Classical Heisenberg spins on the rectangular lattice, with J₁, J₂ and J₅

The infinite rectangular lattice consists of the integer points (x, y), with metric R² = x² + 2y². Each site has a classical unit vector S in three dimensions, and H = Σ J Sᵢ·Sⱼ, counting each pair once, with couplings labelled by symmetry class.

class | R² | example | pairs per site
1 | 1 | (0,0) to (1,0) | 1
2 | 2 | (0,0) to (0,1) | 1
5 | 6 | (0,0) to (2,1) | 2

Bound the ground-state energy per site, E₀, for (J₁, J₂, J₅) = (10, 1, −1), (8, 5, −3), (4, −3, 2) and (−5, −5, 1).

Decimal bounds are rounded outwards (lower ones down, upper ones up). Gaps come from the printed bounds.

The Luttinger–Tisza method relaxes |S| = 1 on every site to ⟨|S|²⟩ = 1 on average. The energy is then a quadratic form in Fourier modes, so E₀ ≥ min λ(k), where λ is Λ = ½ Σ J e^(ik·r), summed over the separations r. Here k·r = ux + vy.
Λ = J₁ cos u + J₂ cos v + 2J₅ cos 2u cos v

Symmetric points of the zone give:
k₁ = (0°, 0°): J₁ + J₂ + 2J₅
k₂ = (180°, 0°): J₂ + 2J₅ − J₁
k₃ = (0°, 180°): J₁ − J₂ − 2J₅
k₄ = (180°, 180°): −J₁ − J₂ − 2J₅

For (10, 1, −1), in terms of each class's mean C = ⟨Sᵢ·Sⱼ⟩, the energy per site is E = 10C₁ + C₂ − 2C₅ ≥ −13. A squared sum of the spins a, b, c, … of a cluster is never negative, and averaging it over the cluster's symmetry images constrains these means. Brackets give the classes of its pairs.
On the 4-site cluster a (−1,0), b (0,0), c (1,0), d (0,1) [ab, bc in class 1; bd in 2; ad, cd in a further class 3, with R² = 3; ac in a further class 4, with R² = 4], ⟨|2a + 3b + 2c + d|²⟩ = 18 + 24C₁ + 6C₂ + 8C₃ + 8C₄, so 9 + 12C₁ + 3C₂ + 4C₃ + 4C₄ ≥ 0. On the 4-site cluster a (0,0), b (1,0), c (0,1), d (2,1) [ab in 1; ac in 2; bc, bd in 3; cd in 4; ad in 5], ⟨|3a + 2b + c − 2d|²⟩ = 18 + 12C₁ + 6C₂ − 12C₅ − 4C₃ − 4C₄, so 9 + 6C₁ + 3C₂ − 6C₅ − 2C₃ − 2C₄ ≥ 0. Adding these two with weights 1 and 2 cancels C₃ and C₄ and leaves 27 + 24C₁ + 9C₂ − 12C₅ ≥ 0, or L₁ = 9 + 8C₁ + 3C₂ − 4C₅ ≥ 0. So E + 11 = (1/3)L₁ + (22/3)(1 + C₁) + (2/3)(1 − C₅) ≥ 0.
In floating point, λ = 9, −11, 11, −9 at the symmetric points. The least found is −11, at k₂.
Collinear spins at azimuth k·r on the site at r, with k = (180°, 0°), all at polar angle 90° (as whenever none is given), have C = (−1, 1, 1) and E = −11. So E₀ = −11. Relative to the size of the upper bound, the gaps were 18% (bonds) and 0 (squares). The lower bound used only ⟨|S|²⟩ = 1, so it holds for every mode. The uniform mode has eigenvalue 9, so at magnetization M, E ≥ −11 + 20M², and a field h ≥ 40, which adds −hM, saturates the spins.

For (8, 5, −3), E = 8C₁ + 5C₂ − 6C₅ ≥ −19.
On the parallelogram a (−1,0), b (0,0), c (0,1), d (1,1) [ab, cd in 1; bc in 2; ac, bd in 3; ad in 5], ⟨|c + 3d − 3a − b|²⟩ = 20 + 12C₁ − 2C₂ − 18C₅ − 12C₃, so 10 + 6C₁ − C₂ − 9C₅ − 6C₃ ≥ 0. On a (0,0), b (1,0), c (2,0), d (0,1), e (1,1), f (2,1) [ab, bc, de, ef in 1; ad, be, cf in 2; ae, bd, bf, ce in 3; ac, df in 4; af, cd in 5], ⟨|2a + b − c + 2d + e − f|²⟩ = 12 + 4C₁ + 12C₂ − 8C₅ + 4C₃ − 8C₄, so 3 + C₁ + 3C₂ − 2C₅ + C₃ − 2C₄ ≥ 0. On a (0,0), b (1,0), c (2,0), d (0,1), e (1,1), f (2,1) [ab, bc, de, ef in 1; ad, be, cf in 2; ae, bd, bf, ce in 3; ac, df in 4; af, cd in 5], ⟨|a + 2b + c + d + 2e + f|²⟩ = 12 + 16C₁ + 12C₂ + 4C₅ + 16C₃ + 4C₄, so 3 + 4C₁ + 3C₂ + C₅ + 4C₃ + C₄ ≥ 0. Adding these three with weights 3, 2 and 4 cancels C₃ and C₄ and leaves 48 + 36C₁ + 15C₂ − 27C₅ ≥ 0, or L₂ = 16 + 12C₁ + 5C₂ − 9C₅ ≥ 0. So E + 37/3 = (2/3)L₂ + (5/3)(1 + C₂) ≥ 0.
Here λ = 7, −9, 9, −7 at the symmetric points. A numerical search suggests the line k = (q, 180°). Along it, with t = cos q, λ = 12t² + 8t − 11, which is least at t = −1/3, where it is −37/3. The least found is −37/3, at k = (109.5°, 180°).
Coplanar spins with k = (109.5°, 180°) have C = (−0.33381, −1, 0.77715) and E ≤ −12.3333. So −37/3 ≤ E₀ ≤ −12.3333. The gaps were 54% (bonds) and 0.00027% (squares, at the level of rounding).

For (4, −3, 2), E = 4C₁ − 3C₂ + 4C₅ ≥ −11.
Here λ = 5, −3, 3, −5 at the symmetric points. A numerical search suggests the line k = (q, 0). Along it, with t = cos q, λ = 8t² + 4t − 7, which is least at t = −1/4, where it is −15/2. The least found is −15/2, at k = (104.5°, 0°). A grid of N steps along each reciprocal period misses at most B(2π/N)²/8, where B sums bounds on Λ's second derivatives in those phases. With B = 27, the grids N = 8, 64, 8192 (refined only where needed, in interval arithmetic) have the least λ = −7, −7.4870, −7.5000, and so prove E₀ ≥ −9.1, −7.520, −7.5001.
Coplanar spins with k = (104.5°, 0°) have C = (−0.2503800, 1, −0.8746197) and E ≤ −7.4999. So −7.5001 ≤ E₀ ≤ −7.4999. The gaps were 47% (bonds) and 0.0027% (Luttinger–Tisza, all from the grid and rounding).

For (−5, −5, 1), E = −5C₁ − 5C₂ + 2C₅ ≥ −12.
Here λ = −8, 2, −2, 8 at the symmetric points. A numerical search suggests the line k = (q, 0). Along it, with t = cos q, λ = 4t² − 5t − 7, which is least at t = 5/8, where it is −137/16. The least found is −8.5625, at k = (51.3°, 0°). With B = 20, the grids N = 8, 64, 8192 have the least λ = −8.5355, −8.5621, −8.5625, and so prove E₀ ≥ −10.1, −8.587, −8.5626.
Coplanar spins with k = (51.3°, 0°) have C = (0.62524, 1, −0.21814) and E ≤ −8.5624. So −8.5626 ≤ E₀ ≤ −8.5624. The gaps were 40% (bonds) and 0.0023% (Luttinger–Tisza, all from the grid and rounding).